Bounds on the addition energy of a pentagonal prism in the Hubbard model

The 10 sites have one orbital each, and the 15 bonds are 1–2–3–4–5, 6–7–8–9–10, 1–5, 1–6, 2–7, 3–8, 4–9, 5–10 and 6–10. The Hamiltonian is H = −t Σ hᵢⱼ + U Σ nᵢ↑nᵢ↓, where hᵢⱼ = Σσ (c†ᵢσ cⱼσ + h.c.) hops along a bond. Here t = −1 and U = 8, so energies are in units of |t|.

E(N) is the lowest energy of this finite lattice model with N electrons and any spin. We bound Δ = E(10) + E(8) − 2E(9).

Bounds are rounded outwards (lower ones down, upper ones up). Differences and percentages come from the printed numbers.

The one-electron levels are −2.618 (twice), −0.618 (twice), −0.382 (twice), 1, 1.618 (twice) and 3, so nine free electrons leave an open shell, with one in the two orbitals at −0.382.

energy | N = 8 | N = 9 | N = 10 | second difference
free electrons | −12.944 | −13.326 | −13.708 | 0.000
least interaction energy | 0 | 0 | 0 | 0
best determinant found (upper bounds) | −5.569 | −4.498 | −3.124 | 0.303
Lanczos vector (upper bounds) | −7.292 | −5.902 | −4.154 | 0.358

The Lanczos vectors have spins 0, 1/2 and 0. To prove Δ > 0, lower bounds on E(8) and E(10) must add up to more than 2×(−5.902) = −11.804. For each N we minimize ⟨H⟩ over moments for which ⟨A†B⟩ is a positive semidefinite matrix and ⟨A†(Σnᵢ − N)⟩ = 0, averaging over the 20 permutations of the sites that preserve H, and verify the dual solution in interval arithmetic. For N = 9 every multiplet has a member with total Sᶻ = ½, so that is fixed too. At odd N, operators that lead to an impossible sector are set to annihilate the state. Rung 0 draws A and B from 1, cᵢσ, nᵢ, nᵢ↑nᵢ↓, cᵢ↑cᵢ↓ and the spins Sᵢ, and each later rung adds a family, all together with adjoints, spin-rotated images and i ↔ j.

rung | added | most moments | seconds | E(8) ≥ | E(9) ≥ | E(10) ≥ | Δ ≥ | Δ ≤
0 | – | 53 | 0.09 | −12.945 | −13.327 | −13.709 | −14.850 | 15.208
1 | nᵢ↓cᵢ↑ on the 10 sites | 73 | 0.1 | −9.817 | −8.186 | −5.835 | −3.848 | 4.926
2 | Sᶻᵢcⱼ↑ + S⁻ᵢcⱼ↓ on the 15 bonds | 179 | 0.3 | −8.464 | −7.133 | −4.855 | −1.515 | 2.820
3 | Sᶻᵢcₖ↑ + S⁻ᵢcₖ↓ on the 20 pairs i, k two bonds apart | 439 | 1.1 | −8.245 | −6.885 | −4.515 | −0.956 | 2.324
4 | nᵢcⱼ↑ on the 15 bonds | 679 | 3.3 | −8.188 | −6.801 | −4.510 | −0.894 | 2.156
5 | three-site density matrices, ρ ⪰ 0 on the 30 connected triples | 844 | 3.6 | −8.179 | −6.787 | −4.509 | −0.884 | 2.128
6 | c†c and cc on all 45 pairs (the D, Q and G conditions) | 1155 | 7.5 | −8.156 | −6.769 | −4.495 | −0.847 | 2.092
7 | Sᵢ×Sⱼ on the 15 bonds | 1255 | 8.5 | −8.152 | −6.760 | −4.494 | −0.842 | 2.074

No rung decides the sign of Δ, which the trial states put at 0.358. The last brackets on the three energies are 0.860, 0.858 and 0.340 wide, which makes that on Δ 2.916 wide, or 815% of the trial states' |Δ|.

Rung 7 gives these bounds when it is told less about the sector.

rung 7 with | E(8) ≥ | E(9) ≥ | E(10) ≥ | Δ ≥ | Δ ≤
no condition on Sᶻ | −8.152 | −6.807 | −4.494 | −0.842 | 2.168
only ⟨Σnᵢ⟩ = N | −8.153 | −6.808 | −4.497 | −0.846 | 2.170

These are some of the last rung's uncertified moments, with the symmetry-averaged trial states' in brackets.

moment | N = 8 | N = 9 | N = 10
⟨n₁⟩ | 0.800 (0.800) | 0.900 (0.900) | 1.000 (1.000)
Σ⟨nᵢ↑nᵢ↓⟩ | 0.218 (0.273) | 0.329 (0.342) | 0.455 (0.420)

Around other electron numbers, rung 7 gives:

N | E(N) ≥ | E(N) ≤ | Δ ≥ | trial Δ | Δ ≤
5 | −9.107 | −8.895 | – | – | –
6 | −9.141 | −8.698 | −0.602 | 0.328 | 1.214
7 | −8.891 | −8.173 | −0.947 | 0.356 | 1.792
8 | −8.152 | −7.292 | −1.067 | 0.509 | 2.229
9 | −6.760 | −5.902 | −0.842 | 0.358 | 2.074
10 | −4.494 | −4.154 | 2.877 | 4.471 | 5.151
11 | 1.329 | 2.065 | −0.988 | −0.118 | 1.354
12 | 7.636 | 8.166 | −0.271 | 1.063 | 2.123
13 | 14.732 | 15.330 | – | – | –